Completing the square for a hindered plane rotor

(a) A plane rotor has H = −d²/dθ² + V with V = 2 cos θ + (1/2) cos 2θ, on 2π-periodic functions and in units of its rotational constant. E₀ is its lowest energy among states odd in θ. Bound E₀ from below by factorizing H, and from above by a trial state.
(b) As in (a), with V = 2 cos θ + 9 cos 2θ.

Bounds are rounded outwards (lower ones down, upper ones up). Gaps, and the percentages by which bounds miss, come from the rounded numbers as printed.

(a) Writing ψ = f(θ) sin θ turns H into −∇² + V on f, where ∇²f = f″ + 2f′ cot θ, with weight sin²θ, and V gains the constant 1. With c = cos θ ∈ [−1, 1] and the constant 1 included, V = c² + 2c + 1/2.

For real W(θ), integrating ‖f′ + Wf‖² by parts gives H = A†A + U, with A = d/dθ + W and U = V + div W − W², where div W = W′ + 2W cot θ. As A†A ≥ 0, E₀ ≥ inf U, and a number lies under U if the difference can be written with no negative term.

With W = a sin θ, U = (a² + 1)c² + (3a + 2)c + 1/2 − a², and inf U is largest near a = −0.447. For W = −(1/2) sin θ,
  div W = −3c/2 and W² = 1/4 − c²/4
  U = 5c²/4 + c/2 + 1/4
  U − 1/5 = 5c²/4 + c/2 + 1/20 = (5/4)(c + 1/5)² ≥ 0
so E₀ ≥ 1/5 = 0.2.

With W = (bc + a) sin θ, U = b²c⁴ + 2abc³ + (a² − b² + 4b + 1)c² + (−2ab + 3a + 2)c − a² − b + 1/2, and inf U is largest near a = −0.566 and b = −0.255. For W = (−c/4 − 14/25) sin θ,
  div W = −c² − 42c/25 + 1/4 and W² = −c⁴/16 − 7c³/25 − 2511c²/10000 + 7c/25 + 196/625
  U = c⁴/16 + 7c³/25 + 2511c²/10000 + c/25 + 1091/2500
  U − 43/100 = (c + 1)[(441/10000)(c + 8/21)² + c²(c/16 + 867/5000)] ≥ 0
so E₀ ≥ 43/100 = 0.43.

Upper bound. The mean energy of any trial state is at least E₀. Take f = 1 − 7c/12, so that f′ = (7/12) sin θ. Averaging over the normalized measure, ⟨cⁿ⁺²⟩/⟨cⁿ⟩ = (n + 1)/(n + 4) and odd moments vanish, so ⟨c²⟩ = 1/4 and ⟨c⁴⟩ = 1/8. Then
  norm = ⟨49c²/144 − 7c/6 + 1⟩ = 49/576 + 1 = 625/576
  kinetic = ⟨−49c²/144 + 49/144⟩ = −49/576 + 49/144 = 49/192
  potential = ⟨49c⁴/144 − 35c³/72 − 335c²/288 + 17c/12 + 1/2⟩ = 49/1152 − 335/1152 + 1/2 = 145/576
and E₀ ≤ (49/192 + 145/576)/(625/576) = 292/625 = 0.4672.

So 0.4300 ≤ E₀ ≤ 0.4672, a gap of 1.9% of the height above the bottom of the well (1.97). Numerically (uncertified) E₀ ≈ 0.46656. On the same scale the lower bounds 0.2000 and 0.4300 miss it by 14% and 1.9%, and the upper by 0.032%. In the numerical state, and for the last W, ⟨A†A⟩ makes up 3% of E₀ − 43/100 and ⟨U − 43/100⟩ the other 97%.

(b) With c = cos θ ∈ [−1, 1] and the constant 1 included, V = 18c² + 2c − 8.

With W = ac sin θ, U = a²c⁴ + (−a² + 4a + 18)c² + 2c − a − 8, and inf U is largest near a = −2.54. For W = −(5c/2) sin θ,
  div W = 5/2 − 10c² and W² = 25c²/4 − 25c⁴/4
  U = 25c⁴/4 + 7c²/4 + 2c − 11/2
  U + 59/10 = 25c⁴/4 + 7c²/4 + 2c + 2/5 = (25/4)(c² − 1/10)² + 3(c + 1/3)² + 1/240 ≥ 0
so E₀ ≥ −59/10 = −5.9.

With W = (bc + a) sin θ, U = b²c⁴ + 2abc³ + (a² − b² + 4b + 18)c² + (−2ab + 3a + 2)c − a² − b − 8, and inf U is largest near a = −0.246 and b = −2.88. For W = (−29c/10 − 1/4) sin θ,
  div W = −58c²/5 − 3c/4 + 29/10 and W² = −841c⁴/100 − 29c³/20 + 3339c²/400 + 29c/20 + 1/16
  U = 841c⁴/100 + 29c³/20 − 779c²/400 − c/5 − 413/80
  U + 53/10 = (841/100)(c² + 5c/58 − 1/8)² + (3/208)(c − 13/20)² + 203c²/2600 ≥ 0
so E₀ ≥ −53/10 = −5.3.

Upper bound. Take f = 1 − c/2, so that f′ = (1/2) sin θ. Averaging over the normalized measure, ⟨cⁿ⁺²⟩/⟨cⁿ⟩ = (n + 1)/(n + 4) and odd moments vanish, so ⟨c²⟩ = 1/4 and ⟨c⁴⟩ = 1/8. Then
  norm = ⟨c²/4 − c + 1⟩ = 1/16 + 1 = 17/16
  kinetic = ⟨−c²/4 + 1/4⟩ = −1/16 + 1/4 = 3/16
  potential = ⟨9c⁴/2 − 35c³/2 + 14c² + 10c − 8⟩ = 9/16 + 7/2 − 8 = −63/16
and E₀ ≤ (3/16 − 63/16)/(17/16) = −60/17 < −3.52.

A more flexible state does better. Take f = 1 − c/5 − c², so that f′ = (2c + 1/5) sin θ. With ⟨c⁶⟩ = 5/64 as well,
  norm = ⟨c⁴ + 2c³/5 − 49c²/25 − 2c/5 + 1⟩ = 1/8 − 49/100 + 1 = 127/200
  kinetic = ⟨−4c⁴ − 4c³/5 + 99c²/25 + 4c/5 + 1/25⟩ = −1/2 + 99/100 + 1/25 = 53/100
  potential = ⟨18c⁶ + 46c⁵/5 − 1062c⁴/25 − 358c³/25 + 822c²/25 + 26c/5 − 8⟩ = 45/32 − 531/100 + 411/50 − 8 = −2947/800
and E₀ ≤ (53/100 − 2947/800)/(127/200) = −2523/508 < −4.96.

So −5.30 ≤ E₀ ≤ −4.96, a gap of 8.6% of the height above the bottom of the well (3.97). Numerically (uncertified) E₀ ≈ −5.081. On the same scale the lower bounds −5.90 and −5.30 miss it by 21% and 5.5%, and the upper bounds −3.52 and −4.96 by 39% and 3.0%. In the numerical state, and for the last W, ⟨A†A⟩ makes up 7% of E₀ + 53/10 and ⟨U + 53/10⟩ the other 93%.